Casimir bounds for a Heisenberg magnet on a graph of eight sites and 14 bonds

Site i has spin sᵢ and spin vector Sᵢ (ħ = 1). Enclose the lowest eigenvalue E₀ of
  (a) H = 2S₁·S₂ + 2S₁·S₃ + 2S₁·S₄ + S₂·S₄ + 2S₂·S₅ + 2S₂·S₆ + 2S₃·S₅ + 2S₃·S₇ + S₃·S₈ + 2S₄·S₆ + 2S₄·S₇ + 2S₅·S₈ + 2S₆·S₈ + 2S₇·S₈, with all spins 3/2
  (b) H = 5S₁·S₂ + 3S₁·S₃ + S₁·S₄ + S₂·S₄ + S₂·S₅ + 3S₂·S₆ + S₃·S₅ + 3S₃·S₇ + S₃·S₈ + 3S₄·S₆ + 5S₄·S₇ + S₅·S₈ + 5S₆·S₈ + 5S₇·S₈, with spin 1 on sites 1, 5, 6 and 7; 1/2 on sites 2, 3, 4 and 8

Bounds are rounded outwards (lower ones down, upper ones up). Percentages come from the rounded numbers as printed.

(a) Giving each term its own lowest eigenvalue, E₀ ≥ −195/2. Larger blocks can do better, and the addition of angular momenta solves some of them.

If the spins of two groups of sites add up to p ≥ q, the scalar product of their spin vectors is at least −q(p + 1). Allowing stars (a site with some of its neighbours), write H as the sum of the left sides in
  S₂·(S₁ + S₅ + S₆) ≥ −(3/2)·(11/2) = −33/4
  S₂·(S₁ + S₄ + S₅ + S₆) ≥ −(3/2)·7 = −21/2
  2S₃·(S₁ + S₅ + S₇) ≥ −2·(3/2)·(11/2) = −33/2
  2S₄·(S₁ + S₆ + S₇) ≥ −33/2
  S₈·(S₅ + S₆ + S₇) ≥ −33/4
  S₈·(S₃ + S₅ + S₆ + S₇) ≥ −21/2
The shared terms add up: 1 + 1 = 2 for S₁·S₂, S₂·S₅, S₂·S₆, S₅·S₈, S₆·S₈, S₇·S₈. So E₀ ≥ −141/2 = −70.5.

Over all pairs of a group with total spin S, Σ Sᵢ·Sⱼ = [S(S+1) − Σ sᵢ(sᵢ+1)]/2. Allowing fully connected groups, write H as the sum of the left sides in
  S₁·S₃ ≥ −(3/2)·(5/2) = −15/4
  S₂·S₅ ≥ −15/4
  S₁·(S₂ + S₃ + S₄) ≥ −33/4
  S₅·(S₂ + S₃ + S₈) ≥ −33/4
  2S₆·(S₂ + S₄ + S₈) ≥ −33/2
  2S₇·(S₃ + S₄ + S₈) ≥ −33/2
  S₁·S₂ + S₁·S₄ + S₂·S₄ ≥ (3/4 − 3·(15/4))/2 = −21/4
  S₃·S₅ + S₃·S₈ + S₅·S₈ ≥ −21/4
Here 1 + 1 = 2 for S₁·S₃, S₂·S₅, S₁·S₂, S₁·S₄, S₃·S₅, S₅·S₈. So E₀ ≥ −135/2 = −67.5. Allowing bipartite blocks (two groups with every bond between them) gains nothing.

For an upper bound, take the state with
  S₁ and S₂ + S₃ + S₄ (spin 9/2) coupled to spin 3 down, with scalar product −33/4 and ⟨S₁ᶻ⟩ = 9/8, ⟨S₂ᶻ⟩ = ⟨S₃ᶻ⟩ = ⟨S₄ᶻ⟩ = −11/8
  S₅ + S₆ + S₇ (spin 9/2) and S₈ coupled to spin 3 up, with scalar product −33/4 and ⟨S₅ᶻ⟩ = ⟨S₆ᶻ⟩ = ⟨S₇ᶻ⟩ = 11/8, ⟨S₈ᶻ⟩ = −9/8
In a group of sites at its largest spin p, Sᵢ acts as sᵢ/p times the group's spin, and an inner bond gives sᵢsⱼ. The moments follow from a rule: if spins p and q are coupled to total spin S with Sᶻ = S, the first has the mean z component [S(S+1) + p(p+1) − q(q+1)]/(2S + 2). A bond between separate factors of the state gives ⟨Sᵢᶻ⟩⟨Sⱼᶻ⟩. This gives ⟨H⟩ = 2·(−11/4) + 2·(−11/4) + 2·(−11/4) + 9/4 + 2·(−11/8)·(11/8) + 2·(−11/8)·(11/8) + 2·(−11/8)·(11/8) + 2·(−11/8)·(11/8) + (−11/8)·(−9/8) + 2·(−11/8)·(11/8) + 2·(−11/8)·(11/8) + 2·(−11/4) + 2·(−11/4) + 2·(−11/4) = −3321/64 ≤ −51.8906.

Hence −67.5 ≤ E₀ ≤ −51.8906, a gap of 30% of the trial energy's depth below the spectrum's mean (at 0).

(b) Term by term, E₀ ≥ −75/2.

Allowing stars, write H as the sum of the left sides in
  2S₁·S₂ ≥ −2·(1/2)·2 = −2
  2S₄·S₇ ≥ −2
  2S₂·(S₁ + S₆) ≥ −2·(1/2)·3 = −3
  S₂·(S₁ + S₄ + S₅ + S₆) ≥ −(1/2)·(9/2) = −9/4
  2S₃·(S₁ + S₇) ≥ −3
  S₃·(S₁ + S₅ + S₇) ≥ −(1/2)·4 = −2
  2S₄·(S₆ + S₇) ≥ −3
  S₄·(S₁ + S₆ + S₇) ≥ −2
  4S₈·(S₆ + S₇) ≥ −4·(1/2)·3 = −6
  S₈·(S₃ + S₅ + S₆ + S₇) ≥ −9/4
Here 2 + 2 + 1 = 5 for S₁·S₂, S₄·S₇; 2 + 1 = 3 for S₂·S₆, S₁·S₃, S₃·S₇, S₄·S₆; 4 + 1 = 5 for S₆·S₈, S₇·S₈. So E₀ ≥ −55/2 = −27.5. Allowing fully connected groups gains nothing. Allowing bipartite blocks gains nothing.

For an upper bound, take the state with
  S₂ + S₃ (spin 1) and S₁ + S₅ (spin 2) coupled to spin 1 up, with scalar product −3 and ⟨S₁ᶻ⟩ = ⟨S₅ᶻ⟩ = 3/4, ⟨S₂ᶻ⟩ = ⟨S₃ᶻ⟩ = −1/4
  S₆ + S₇ (spin 2) and S₄ + S₈ (spin 1) coupled to spin 1 up, with scalar product −3 and ⟨S₄ᶻ⟩ = ⟨S₈ᶻ⟩ = −1/4, ⟨S₆ᶻ⟩ = ⟨S₇ᶻ⟩ = 3/4
This gives ⟨H⟩ = 5·(−3/4) + 3·(−3/4) + (3/4)·(−1/4) + (−1/4)·(−1/4) − 3/4 + 3·(−1/4)·(3/4) − 3/4 + 3·(−1/4)·(3/4) + (−1/4)·(−1/4) + 3·(−3/4) + 5·(−3/4) + (3/4)·(−1/4) + 5·(−3/4) + 5·(−3/4) = −179/8 = −22.375.

Hence −27.5 ≤ E₀ ≤ −22.375, a gap of 23% of the trial energy's depth below the spectrum's mean (at 0). Numerically (uncertified) E₀ ≈ −24.6171, so the lower bound has 56% of the slack.